Delsarte–Yudin and Cohn–Woo three-point bounds for 12 axes on ℝP² with the long-range repulsion −r^(3/2)

N = 12 undirected axes in ℝ³ act as classical particles. Two at an angle θ have the distance r = sin θ. The energy E sums −r^(3/2) over all 66 pairs, and E₀ is its minimum.

Bounds are rounded outwards (lower ones down, upper ones up). The percentages that pairs and triples leave or close come from the printed bounds.

With t = cos²θ, a pair has f(t) = −(1 − t)^(3/4). The zonal polynomials of ℝP² are P₁ = (3t − 1)/2, P₂ = (35t² − 30t + 3)/8, P₃ = (231t³ − 315t² + 105t − 5)/16, P₄ = (6435t⁴ − 12012t³ + 6930t² − 1260t + 35)/128, … By the addition theorem, each structure factor S_k = 1 + (1/6) Σ_pairs P_k(t) is a sum of squares. For h = Σ c_k P_k,
E = 72 c₀ − 6 h(1) + Σ_pairs (f − h) + 6 Σ_(k≥1) c_k S_k,
so E₀ ≥ 72 c₀ − 6 h(1) if h ≤ f and c₁, c₂, … ≥ 0.

Where should h touch f? The uniform moments are ⟨t^j⟩ = 1/3, 1/5, 1/7, 1/9, … If S₁ to S_m vanished, a particle's 11 partners would have Σ t^j = 12⟨t^j⟩ − 1 = 3, 7/5, 5/7, 1/3, … up to j = m. Rule m, the Gauss or Radau quadrature for these sums, puts w partners at each root t of a polynomial. As f's derivatives are nonnegative, its Hermite interpolant there is an h ≤ f. Each has c_k ≥ 0, and proves E₀ ≥ 6 Σ w f. The last column is the rule's own 1 + Σ w P_(m+1)(t), which no real configuration can make negative. All entries are calculated from the unrounded t and w.
m | polynomial | t (w) | f(t) | lower bound | S_(m+1)
1 | 11t − 3 | 3/11 (11) | −0.7875 | −51.978 | −2.5
2 | t(15t − 7) | 0 (4.57), 7/15 (6.43) | −1.000, −0.6241 | −51.5008 | −0.88
3 | 35t² − 20t + 1 | 0.055 (5.81), 0.516 (5.19) | −0.9582, −0.5802 | −51.47042 | 1.8
At m = 4, the rule has a root outside (0, 1). Rule 3 has S₅ = 3.0, S₆ = −1.5, S₇ = 1.4, S₈ = 1.1, S₉ = 2.1. Imposing S_k ≥ 0 up to k = 16 gives −51.46881.

For an explicit h of degree 3, round the nodes to 0.1, 0.1, 0.5, 0.5 (doubled where h is tangent). Calculated unrounded and shown to 7 decimals, f's divided differences are
order 0: −0.9240211, −0.9240211, −0.5946036, −0.5946036
order 1: 0.7700176, 0.8235438, 0.8919053
order 2: 0.1338156, 0.1709038
order 3: 0.0927204
h = −0.9240211 + 0.7700176(t − 0.1) + 0.1338156(t − 0.1)² + 0.0927204(t − 0.1)²(t − 0.5)
= −1.0001483 + 0.7534537t + 0.0689113t² + 0.0927204t³
= −0.721969 + 0.5858329 P₁ + 0.044651 P₂ + 0.0064222 P₃.
Here f − h = (t − 0.1)²(t − 0.5)² f⁽⁴⁾(ξ)/24 ≥ 0, h(1) = −0.0850629 and E₀ ≥ −51.4714.

Could real particles follow rule 3? Call its shells A, B. The polynomials ℓ_a = Σ ℓ_ak P_k that are 1 on shell a and 0 on the others are 0.3966 − 1.4471 P₁, 0.6034 + 1.4471 P₁. Sums of their products would be uniform averages, so a pair in shell c, at t, would carry 12 Σ ℓ_ak ℓ_bk P_k(t)/n_k − ℓ_a(1)δ_bc − ℓ_b(1)δ_ac triangles with the other sides a and b, where n_k = 1, 5 counts harmonics. The table uses the unrounded t and ℓ.
ab on c | Gram determinant (best signs) | count
AA on A | 0.86 | 1.893
AB on A | 0.453 | 2.917
BB on A | 0.155 | 2.273
AA on B | 0.453 | 3.265
AB on B | 0.155 | 2.545
BB on B | 0.193 | 1.645
The counts aren't all integers.

For three distinct particles x, y, z let u = x·y, v = x·z, p = y·z − uv and q = (1 − u²)(1 − v²). The zonal polynomials of the azimuths about x become Q₀ = 1, Q₁ = p, Q₂ = 2p² − q, Q₃ = 4p³ − 3pq, Q₄ = 8p⁴ − 8p²q + q², Q₅ = 16p⁵ − 20p³q + 5pq², … Averaged over triples, for i, j of the parity of k, M_k[i, j] = 10⟨u^i v^j Q_k⟩ + ⟨u^(i+j) (1 − u²)^k⟩ is positive semidefinite, by the same addition theorem, and the Gram determinant requires q ≥ p². A semidefinite program adds this up to total degree D, and interval arithmetic verifies its bound.
D | moments | nearest shells t (w) with w > 0.06, uncertified | lower bound | seconds
12 | 33 | 0.01 (2.2), 0.05 (1.8), 0.16 (2.1), 0.53 (4.9) | no gain | 0.9
16 | 63 | 0.005 (2.5), 0.09 (3), 0.33 (1), 0.51 (3.5), 0.6 (1) | −51.46705 | 1.0
20 | 107 | …, 0.04 (2.5), 0.2 (1.8), 0.39 (1.2), 0.54 (3.6), 0.63 (0.2) | −51.46598 | 5.1
24 | 168 | 0.02 (4.1), 0.21 (2.1), 0.43 (1.6), 0.56 (3.2) | −51.46533 | 27
At D = 24 the partners aren't all resolved into sharp shells. Each t is a group's mean, and the rms spread about the means is 0.03.

The best of 1000 numerical descents has, numerically, the point group Oh and the same distances around every particle. Its pairs lie at t = 0.015 (×24), 0.236 (×12), 0.260 (×6), 0.534 (×12), 0.570 (×12), where f = −0.9887, −0.8173, −0.7975, −0.5643, −0.5308 (at the unrounded t). Its verified energy gives −51.46533 ≤ E₀ ≤ −51.46309. Random positions average −47.446, so the correlation energy (the amount that the upper bound saves) is 4.017. Pairs alone leave 0.14% of the correlation energy. Triples close 0% of that at D = 12, 30.8% at D = 16, 49.5% at D = 20 and 60.8% at D = 24, leaving 0.056%.

At D = 20 the gain over pairs (uncertified) falls to 50% without M₁, 41% without M₂, 59% without M₃, 78% without M₄ and 84% without M₅. It stays above 95% without any one of q ≥ p² and M₀. These tests don't cover the other constraints. At D = 24, S₁ to S₇ are 0, 0.00074, 0.015, 2.2, 1.4, 0.61, 0.34 in the relaxed optimum (where 0 means under 10⁻⁴) and 0, 2.2×10⁻⁶, 0.065, 2.1, 1.2, 1.2, 0.038 in the trial. On the trial, the certificate's slack comes from M₆ (54%), penalized triangles (14%), M₅ (13%) and smaller terms (19%). No pair's slack can exceed the gap, so interval bounds on it show that a ground state has every r ≥ 0.25.